Effective mass along ∇x from the ground state's density, in a hexagonal lattice with plane group p6mm

In the infinite continuum, H = −∇² + (∇²√ρ)/√ρ has ground state √ρ, where

ρ = 1 − 0.1 C₁ − 0.3 C₂ + 0.06 C₃
C₁ = cos x + cos y + cos(x − y)
C₂ = cos(2x − y) + cos(x − 2y) + cos(x + y)
C₃ = cos(3x − 2y) + cos(3x − y) + cos(2x − 3y) + cos(2x + y) + cos(x − 3y) + cos(x + 2y)

The coordinates are the phases of the reciprocal basis vectors, in which ∇² = ∂x² + ∂x∂y + ∂y². For small k along ∇x the lowest band is φ|k|². Bound φ = m/m*, which is also a mean-field condensate's superfluid fraction at this density.

Bounds are rounded outwards (lower ones down, upper ones up). Percentages come from the printed numbers.

For periodic u, the state √ρ exp(iκ(x + u)) has energy κ²J, where J = ⟨ρ|∇(x + u)|²⟩ is a mean over the cell. The best u is exact to order κ², so φ = min J. Subdividing the cell proves 0.06 ≤ ρ ≤ 1.48, so φ ≥ 0.06. By Cauchy–Schwarz, any conserved current also gives a lower bound. A uniform one gives φ ≥ 1/⟨1/ρ⟩ ≥ 0.69. At fixed x, ρ averages to 1 − 0.1 cos x, so the best u(x) gives the harmonic mean of that, φ ≤ 0.995.

Any u has a residual r = ∇·ρ∇(x + u), and correcting it would lower J by exactly ⟨r (−∇·ρ∇)⁻¹ r⟩. Replacing ρ there by its extremes puts the minimum between J − R/0.06 and J − R/1.48, where R = ⟨r (−∇²)⁻¹ r⟩. These 23 waves are needed, with −∇²f = tf:

wave | t | mean square
f₁ = sin x | 1 | 1/2
f₂ = sin y + sin(x − y) | 1 | 1
f₃ = sin(2x − y) + sin(x + y) | 3 | 1
f₄ = sin(3x − y) + sin(2x + y) | 7 | 1
f₅ = sin(3x − 2y) + sin(x + 2y) | 7 | 1
f₆ = sin(2x − 3y) − sin(x − 3y) | 7 | 1
f₇ = sin 2x | 4 | 1/2
f₈ = sin 2y + sin(2x − 2y) | 4 | 1
f₉ = sin 3x | 9 | 1/2
f₁₀ = sin 3y + sin(3x − 3y) | 9 | 1
f₁₁ = sin(4x − 2y) + sin(2x + 2y) | 12 | 1
f₁₂ = sin(4x − y) + sin(3x + y) | 13 | 1
f₁₃ = sin(4x − 3y) + sin(x + 3y) | 13 | 1
f₁₄ = sin(3x − 4y) − sin(x − 4y) | 13 | 1
f₁₅ = sin 4x | 16 | 1/2
f₁₆ = sin 4y + sin(4x − 4y) | 16 | 1
f₁₇ = sin(5x − 2y) + sin(3x + 2y) | 19 | 1
f₁₈ = sin(5x − 3y) + sin(2x + 3y) | 19 | 1
f₁₉ = sin(5x − y) + sin(4x + y) | 21 | 1
f₂₀ = sin(5x − 4y) + sin(x + 4y) | 21 | 1
f₂₁ = sin 5x | 25 | 1/2
f₂₂ = sin(6x − 3y) + sin(3x + 3y) | 27 | 1
f₂₃ = sin(6x − 2y) + sin(4x + 2y) | 28 | 1

∇x·∇C₁ = −f₁ − 0.5 f₂, ∇x·∇C₂ = −1.5 f₃ and ∇x·∇C₃ = −2.5 f₄ − 2 f₅ − 0.5 f₆. So u = 0 has r = 0.1 f₁ + 0.05 f₂ + 0.45 f₃ − 0.15 f₄ − 0.12 f₅ − 0.03 f₆ and R = 0.1²×(1/2)/1 + 0.05²×1/1 + 0.45²×1/3 + 0.15²×1/7 + 0.12²×1/7 + 0.03²×1/7 ≈ 0.08040, giving −0.340 ≤ φ ≤ 0.946, which gains nothing from below. Next vary u in f₁, f₂, f₃ and f₄.

−∇·(C₁∇f₁) = (1/4) f₂ + (3/4) f₃ + f₇
−∇·(C₂∇f₁) = (1/4) f₂ + (5/4) f₄ + (1/2) f₈
−∇·(C₃∇f₁) = (3/4) f₃ + (1/4) f₆ + (1/2) f₈ + (3/4) f₁₀ + (3/2) f₁₁ + (7/4) f₁₂
−∇·(C₁∇f₂) = (1/2) f₁ − (1/4) f₂ + (3/4) f₃ + f₈
−∇·(C₂∇f₂) = (1/2) f₁ − (1/4) f₂ + (5/4) f₅ + (5/4) f₆ + f₇ − (1/2) f₈
−∇·(C₃∇f₂) = (3/4) f₃ + (1/4) f₄ − (1/4) f₅ + f₇ − (1/2) f₈ + (3/2) f₉ − (3/4) f₁₀ + (3/2) f₁₁ + (7/4) f₁₃ + (7/4) f₁₄
−∇·(C₁∇f₃) = (3/2) f₁ + (3/4) f₂ + (9/4) f₄ + (9/4) f₅ + 3 f₇ + (3/2) f₈
−∇·(C₂∇f₃) = (3/4) f₃ + (9/2) f₉ + (9/4) f₁₀ + 3 f₁₁
−∇·(C₃∇f₃) = (3/2) f₁ + (3/4) f₂ + (3/4) f₅ − (3/4) f₆ + (9/4) f₁₂ + (9/4) f₁₄ + 6 f₁₅ + 3 f₁₆ + (15/4) f₁₇ + (15/4) f₁₈
−∇·(C₁∇f₄) = (9/4) f₃ + (13/4) f₅ + 5 f₇ + (15/2) f₉ + (9/2) f₁₁ + (19/4) f₁₂
−∇·(C₂∇f₄) = (5/2) f₁ + (11/4) f₄ + 2 f₈ + (17/4) f₁₃ + 10 f₁₅ + (23/4) f₁₇
−∇·(C₃∇f₄) = (1/4) f₂ + (7/4) f₅ + (7/4) f₆ + 3 f₁₁ + 4 f₁₆ + (21/4) f₁₉ + (21/4) f₂₀ + (25/2) f₂₁ + (27/4) f₂₂ + 7 f₂₃

With coefficients c₁, c₂, c₃ and c₄, J = 1 − 0.1 c₁ − 0.1 c₂ − 0.9 c₃ + 0.3 c₄ + 0.5 c₁² − 0.2 c₁c₂ − 0.06 c₁c₃ − 0.75 c₁c₄ + 1.1 c₂² − 0.06 c₂c₃ + 0.03 c₂c₄ + 2.775 c₃² − 0.45 c₃c₄ + 6.175 c₄². Near its minimum, u = 0.11 f₁ + 0.06 f₂ + 0.16 f₃ − 0.01 f₄ has J ≈ 0.916 and
r = 0.0041 f₁ − 0.00005 f₂ + 0.00885 f₃ − 0.0119 f₄ − 0.07 f₅ − 0.0009 f₆ + 0.0684 f₇ + 0.03 f₈ + 0.2031 f₉ + 0.10575 f₁₀ + 0.126 f₁₁ − 0.0379 f₁₂ − 0.01905 f₁₃ − 0.0279 f₁₄ − 0.0876 f₁₅ − 0.0264 f₁₆ − 0.05325 f₁₇ − 0.036 f₁₈ + 0.00315 f₁₉ + 0.00315 f₂₀ + 0.0075 f₂₁ + 0.00405 f₂₂ + 0.0042 f₂₃.
Then R ≈ 0.00712 (its largest parts being 32% from f₉, 19% from f₁₁ and 17% from f₁₀), so 0.79 ≤ φ ≤ 0.92. The best u has the symmetry of ∇x·∇ρ, and all such waves up to a cutoff give:

symmetrized waves in u | J ≤ | φ ≥ | φ ≤ | width/(1 − φ) | time
8 with t ≤ 7 | 0.915 | 0.817 | 0.911 | 99% | 1 ms
19 with t ≤ 19 | 0.907 | 0.890 | 0.907 | 18% | 0.9 ms
42 with t ≤ 43 | 0.9053 | 0.9025 | 0.9052 | 2.8% | 1 ms
94 with t ≤ 100 | 0.90489 | 0.90458 | 0.90488 | 0.32% | 2 ms
207 with t ≤ 223 | 0.904840 | 0.904824 | 0.904840 | 0.017% | 4 ms
435 with t ≤ 471 | 0.90483716 | 0.90483682 | 0.90483714 | 0.00034% | 9 ms

So 1.10517125 ≤ m*/m ≤ 1.10517165. Second order in ρ − 1 gives 1 − 0.08040, which is provably too high, by about 16% of 1 − φ.

Changing the modulation gives:

ρ | second order | certified φ
1 − 0.05 C₁ − 0.15 C₂ + 0.03 C₃ | 0.9799 | [0.9790, 0.9791]
1 + 0.05 C₁ + 0.15 C₂ − 0.03 C₃ | 0.9799 | [0.9799, 0.9800]
1 − 0.1 C₁ + 0.06 C₃ | 0.9871 | [0.9865, 0.9866]